Stability against breakup of charges (+2, −1, −1, −1, +1) of masses (10, 2, 2, 2, 1) in a plane

Five point charges move in a continuous plane, with H = Σ pᵢ²/2mᵢ + Σᵢ<ⱼ qᵢqⱼ/rᵢⱼ and ħ = 1. Particles 1 to 5 have charges +2, −1, −1, −1, +1 and masses 10, 2, 2, 2, 1. E is the bottom of the spectrum, at zero total momentum. No exclusion principle is imposed, as if identical particles were bosons or all had different internal states. Labels such as 12 name groups of particles. Is there a bound state, and by how much?

All bounds are rounded outwards (lower ones down, upper ones up), with T and the required −V rounded up. Percentages come from the printed numbers and, except the first trial function's, are rounded down.

By the HVZ theorem the continuum starts at the lowest breakup into two fragments. A trial energy proves binding only against lower bounds on those. A fragment with no attraction counts as 0, and a pair with attraction −g/r and ν = 1/mᵢ + 1/mⱼ has −2g²/ν. Triples are bounded below by a verified local energy (Barta) or by their pairs, and quadruples by a splitting into triples. Upper bounds come from Gaussians or from their own breakups. Rounded outwards:
12, 13, 14: g = 2, ν = 0.6, energy [−13.3334, −13.3333]
25, 35, 45: g = 1, ν = 1.5, energy [−1.3334, −1.3333]
123, 124, 134: [−19.8240, −19.7606], at least 48% below its pair 12
125, 135, 145: [−13.3572, −13.3333], not shown to be below its pair 12
235, 245, 345: [−1.5287, −1.5181], at least 13% below its pair 25
1234: [−22.4631, −21.4006]
1235, 1245, 1345: [−20.0033, −19.7606]
2345: [−2.0364, −1.5181]

The breakups, up to symmetry, are:
fragments | their charges | energy
1234 + 5 | −1, +1 | [−22.4631, −21.4006]
123 + 45 | 0, 0 | [−21.1574, −21.0939]
1235 + 4 | +1, −1 | [−20.0033, −19.7606]
235 + 14 | −1, +1 | [−14.8621, −14.8514]
125 + 34 | +2, −2 | [−13.3572, −13.3333]
2345 + 1 | −2, +2 | [−2.0364, −1.5181]
234 + 15 | −3, +3 | 0
The lowest is 1234 + 5. If the lowest breakup has oppositely charged fragments, their 1/r tail binds them. So it's enough to get below the breakups whose fragments aren't oppositely charged, which lie at or above −21.1574 (123 + 45). The fragments 1234 + 5 already do, so the system is bound whatever a trial function gives.

A first trial function is exp(−Σ aᵢⱼrᵢⱼ²), with a₁₂ = a₁₃ = a₁₄ = 7.3, a₂₅ = a₃₅ = a₄₅ = 0.24 and the rest zero. Its kinetic energy is Σaν ≈ (3 × 7.3 × 0.6 + 3 × 0.24 × 1.5) ≈ 14.22. Each ⟨1/r⟩ is √(2π/Ω), where Ω is the pair's resistance in a network of conductances aᵢⱼ: Ω₁₂ = Ω₁₃ = Ω₁₄ = 0.1341, Ω₁₅ = 1.435, Ω₂₃ = Ω₂₄ = Ω₃₄ = 0.2653, Ω₂₅ = Ω₃₅ = Ω₄₅ = 1.477. The potential energy is −6 × 6.845 + 2 × 2.092 + 3 × 4.867 − 3 × 2.063 ≈ −28.47. The total, about −14.25, is 37% short of −22.4631.

Sums of such Gaussians, symmetrized and with every aᵢⱼ locally optimized as a random search adds terms, under a growing cap on their widths, give in ball arithmetic the upper bounds U. Margins are relative, and rounded down.
Gaussians | U | margin below −22.4631 | below −21.4006 (no proof) | seconds
1 | −18.87 | −16.0% | −11.9% | 0.03
4 | −22.14 | −1.44% | 3.45% | 0.1
12 | −22.75 | 1.27% | 6.30% | 0.7
35 | −22.9043 | 1.96% | 7.02% | 2.3
100 | −22.9348 | 2.09% | 7.16% | 8.0
300 | −22.9387 | 2.11% | 7.18% | 49

U first passes −22.4631 with 12 Gaussians. The system is bound, by at least 0.475. A separate splitting of H into triples gives E ≥ −26.052, so the binding energy is at most 4.66.

In the last trial state (⟨1/r⟩ is rounded so as to raise the energy, and ⟨r⟩ is uncertified):
pairs | qᵢqⱼ | ⟨1/r⟩ | ⟨r⟩ | ⟨r⟩ of the pair alone
12, 13, 14 | −2 | 9.4259 | 0.249 | 0.150
15 | +2 | 2.2586 | 0.711 | –
23, 24, 34 | +1 | 4.5551 | 0.382 | –
25, 35, 45 | −1 | 2.5014 | 0.717 | 0.750
Its potential energy is thus V ≤ −45.877, and its kinetic energy is found to be T ≤ 36.049/m₁ + 12.134/m₂ + 12.134/m₃ + 12.134/m₄ + 1.1343/m₅. For other masses the same state, best dilated, gives E ≤ −V²/(4T). That proves binding if it's below each breakup whose fragments don't have opposite charges, since a 1/r tail binds any that do. For a fragment of three or more, lighter particles keep the lower bound, and ones f times as heavy at worst multiply it by f. For example:
change | T | E ≤ | those breakups ≥ | verdict
m₁ × 0.8 | 23.842 | −22.069 | −21.158 (123 + 45) | bound
m₁ × 1.25 | 22.220 | −23.680 | −26.114 (123 + 45) | undecided
m₂ × 0.8 | 24.457 | −21.514 | −21.158 (123 + 45) | bound
m₂ × 1.25 | 21.727 | −24.217 | −26.114 (123 + 45) | undecided
m₅ × 0.8 | 23.224 | −22.656 | −20.967 (123 + 45) | bound
m₅ × 1.25 | 22.714 | −23.165 | −21.363 (123 + 45) | bound
m₂, m₃ and m₄ × 0.8 | 27.491 | −19.139 | −21.055 (123 + 45) | undecided
m₂, m₃ and m₄ × 1.25 | 19.300 | −27.262 | −26.209 (123 + 45) | bound
At the original masses it's enough that −V ≥ 45.402 > √(4 × 22.941 × 22.4631). The repulsions add up to at most 18.19 and can only raise thresholds, so they could all be 2.6% stronger.